The magnetization curve of the spin-(½, ½, 1, ½) Heisenberg chain of linked three-pointed stars

Each cell n ∈ ℤ has spins aₙ, bₙ, cₙ and dₙ of lengths ½, ½, 1 and ½ (ħ = 1), and

H = H₀ − h Sᶻ_total, with H₀ = Σₙ [aₙ·bₙ + bₙ·cₙ + bₙ·dₙ + dₙ·aₙ₊₁].

Bound M, the ground state's Sᶻ per cell, for h ≥ 0.

Bounds on energies, M and h are rounded outwards (lower ones down, upper ones up). Widths come from the printed bounds.

Let e(h) be the ground-state energy per cell. At h = 2.25, the translates of

K = 0.25 a₁·b₁ + 0.75 a₂·b₂ + b₁·c₁ + b₁·d₁ + d₁·a₂ − 0.25 aᶻ₁ − 2 aᶻ₂ − 1.75 bᶻ₁ − 0.5 bᶻ₂ − 2.25 cᶻ₁ − 2.25 dᶻ₁

add up to H. The lowest sectors of K begin at −4.351 for total Sᶻ = ½ (25 states), −4.702 for 3/2 (16), −4.70741 for 5/2 (6) and −4.375 for 7/2 (1). So e(2.25) ≥ −4.7075.

Below, L ≤ e comes in the same way from clusters of up to ten spins, with optimized weights. These are separate certificates, which are not printed, and L(2.25) = −4.69852 improves on the bound from K. A matrix-product state with ⟨H₀⟩ ≤ ε and magnetization m (both rounded safely) gives e ≤ U = ε − hm, rounded up. Reversing all spins shows that M ≥ 0 for h > 0. A ground state at h is a trial state at h′, so (h′ − h)M ≤ U(h) − L(h′), and the best h′ on each side gives the last column. A cluster certificate proves M = 2.5 for h > 2.662.

h | ε | m | U | L | proved M
0 | −1.9833 | 0 | −1.9833 | −2 | within ±0.45
0.25 | −1.9535 | 0.5 | −2.0785 | −2.094 | 0.31 to 0.65
0.5 | −1.8241 | 0.7856 | −2.2169 | −2.24 | 0.49 to 1.09
0.75 | −1.5703 | 1.1974 | −2.4683 | −2.488 | 0.91 to 1.43
1 | −1.3229 | 1.5 | −2.8229 | −2.8258 | 1.33 to 1.51
1.25 | −1.32291 | 1.5 | −3.19791 | −3.19862 | 1.488 to 1.501
1.5 | −1.32291 | 1.5 | −3.57291 | −3.57321 | 1.4971 to 1.5009
1.75 | −1.32291 | 1.5 | −3.94791 | −3.94818 | 1.4988 to 1.5013
2 | −1.32291 | 1.5 | −4.32291 | −4.32333 | 1.4994 to 1.5025
2.25 | −1.32291 | 1.5 | −4.69791 | −4.69852 | 1.499 to 1.534
2.5 | −0.7658 | 1.7243 | −5.0765 | −5.0812 | 1.51 to 2.20
2.75 | 1.25 | 2.5 | −5.625 | −5.625 | 2.5

The trial energy −1.32291 − 1.5h exceeds L(1) by at most 0.00289 and L(2.25) by at most 0.00061, so 1.5 − 0.00289/(h − 1) ≤ M ≤ 1.5 + 0.00061/(2.25 − h) in between. For 1.3125 ≤ h ≤ 1.9375, this keeps M within 1.490 to 1.502, where 3/2 is 3/5 of saturation. The trial state at h = 1.25 has, averaged over n, ⟨aᶻₙ⟩ = 0.417, ⟨bᶻₙ⟩ = −0.246, ⟨cᶻₙ⟩ = 0.912, ⟨dᶻₙ⟩ = 0.417, ⟨aₙ·bₙ⟩ = −0.405, ⟨bₙ·cₙ⟩ = −0.653, ⟨bₙ·dₙ⟩ = −0.405 and ⟨dₙ·aₙ₊₁⟩ = 0.140.

At h = 1.75, the rows 1.5 and 2.25 give (−3.57321 + 3.94791)/0.25 ≤ M ≤ (−3.94791 + 4.69852)/0.5. That interval depends on the cluster (a run of sites in the order a₁, b₁, c₁, d₁, a₂, …) as follows. The row a₁…b₂ beats the −4.7075 of K on the same cluster, because K has simple weights in place of the optimal ones.

best of up to three clusters of each length, by the sum of both L | L(1.5) | L(2.25) | M(1.75) | width, as a part of saturation | time
a₁…a₂ | −3.59 | −4.748 | 1.43 to 1.61 | 7.2% | 0.06 s
a₁…b₂ | −3.584 | −4.7018 | 1.455 to 1.508 | 2.1% | 0.07 s
d₁…b₃ | −3.5761 | −4.7014 | 1.487 to 1.507 | 0.80% | 0.1 s
b₁…a₃ | −3.5761 | −4.7011 | 1.487 to 1.507 | 0.80% | 0.3 s
b₁…b₃ | −3.57386 | −4.69875 | 1.4962 to 1.5017 | 0.22% | 0.9 s
first table (up to 10 spins) | −3.57321 | −4.69852 | 1.4988 to 1.5013 | 0.10% | 1 s

The rounded table can't prove an exactly flat plateau, but it limits how wide one can be. A state of magnetization M has ⟨H₀⟩ ≥ L + hM for every row of the first table. To be a ground state it must lie at or below every trial energy, which is possible only between the fields listed here for chosen values of M.

M | ⟨H₀⟩ ≥ | lowest h | highest h
1/2 | −1.969 | (−1.969 + 1.9833)/0.5 ≥ 0.02 | (−1.8241 + 1.969)/(0.7856 − 0.5) ≤ 0.51
3/2 | −1.32318 | (−1.32318 + 1.5703)/(1.5 − 1.1974) ≥ 0.81 | (−0.7658 + 1.32318)/(1.7243 − 1.5) ≤ 2.49